The saturation field of the spin-(2, 1) Heisenberg bond-alternating chain with single-ion anisotropy and biquadratic exchange

Each cell n ∈ ℤ has spins aₙ and bₙ of lengths 2 and 1 (ħ = 1), and

H = H₀ − h Sᶻ_total, with H₀ = Σₙ [−aₙ·bₙ + 0.75 bₙ·aₙ₊₁ − (aᶻₙ)² − (bᶻₙ)² + 0.1 (aₙ·bₙ)²].

Bracket h_sat, the least h at which the polarized state is a ground state.

Bounds, and their ratios to the one-magnon threshold h₁, are rounded outwards (lower ones down, upper ones up), but values after ≈ are rounded to the nearest. Those ratios and the excesses come from the printed numbers.

The polarized state has ⟨H₀⟩ = −2 + 0.75 × 2 − 4 − 1 + 0.1 × 4 = −5.1 per cell. A magnon (one spin lowered by a step) of momentum k costs an eigenvalue of h + T, where the Hermitian matrix T has

T_aa = 3.15, T_bb = 1.3, T_ab = √2 (−0.9 + 0.75 e^(−ik)).

With u = cos k, det(h + T) = h² + 4.45h + 2.7u + 1.35. This is h² + 4.45h + 4.05 at k = 0 and h² + 4.45h − 1.35 at k = π. Over all k, the largest root in h occurs at k = π. Below it a magnon lowers the energy, so h_sat ≥ h₁ ≈ 0.28510.

N magnons that change H₀ by E prove h_sat ≥ −E/N. A site named twice is lowered twice. Each row below limits the span from the first magnon to the last, in sites ordered a₁, b₁, a₂, …, which cramps the larger N.

N | greatest span | states | momentum | mean span | h_sat ≥ | above h₁?
2 | 48 | 98 | 0 | 2.8 | 0.31285 | yes
3 | 24 | 649 | π | 6.6 | 0.31516 | yes
4 | 12 | 885 | 0 | 4.1 | 0.31737 | yes
5 | 8 | 872 | π | 1.1 | 0.64980 | yes
6 | 6 | 662 | 0 | 1.0 | 1.04871 | yes

The six magnons favour a₁a₁a₁a₁b₁b₁ (96%), a₁a₁a₁a₁b₁a₂ (1.8%) and b₁a₂a₂a₂b₂b₂ (1.8%), with the rest spread over other configurations.

From above, H is the sum of the translates of

K = −a₁·b₁ + (3/4) b₁·a₂ − (1/2) [(aᶻ₁)² + (aᶻ₂)²] − (bᶻ₁)² + (1/10) (a₁·b₁)² − h[(1/2) (aᶻ₁ + aᶻ₂) + bᶻ₁],

whose polarized state lies below all its states with 1, 2, 3 and 4 magnons beyond h ≈ 0.462, 0.480, 0.781 and 1.5904 respectively (no larger number needs more than the highest of these), so h_sat ≤ 1.591. Longer runs of sites, and added terms that cancel between translates, give these upper bounds:

best cluster tried of each length | equal shares | best terms added | excess over 1.04871 | time
a₁b₁a₂ | 1.591 | 1.0527 | 0.38% | 0.07 s
a₁…b₂ | 1.695 | 1.0509 | 0.21% | 0.3 s
b₁…b₃ | 2.385 | 1.04920 | 0.047% | 1 s

So 1.04871 ≤ h_sat ≤ 1.04920, which is 3.6 to 3.7 times h₁. The lower bound comes from the row with N = 6 and greatest span 6, and the upper from the row b₁…b₃, by separate certificates that are not printed.

With coupling g on (aₙ·bₙ)², and 2, 3 and 4 magnons kept within spans of only 32, 16 and 10 sites, which can understate or hide their binding:

g | h₁ | reached at | from 2 to 4 magnons | best upper bound on b₁…b₃
0.05 | (−23 + √659)/10 ≈ 0.2671 | k = π | 0.3088 (N = 4) | 1.0486
0.15 | (−43 + √2409)/20 ≈ 0.3041 | k = π | 0.3278 (N = 3) | 1.0499
0.2 | (−83 + √9209)/40 ≈ 0.3241 | k = π | 0.3439 (N = 3) | 1.0505
0.3 | (−77 + √8409)/40 ≈ 0.3675 | k = π | 0.3813 (N = 3) | 1.0519
0.4 | (−71 + √7681)/40 ≈ 0.4160 | k = π | 0.4263 (N = 2) | 1.0535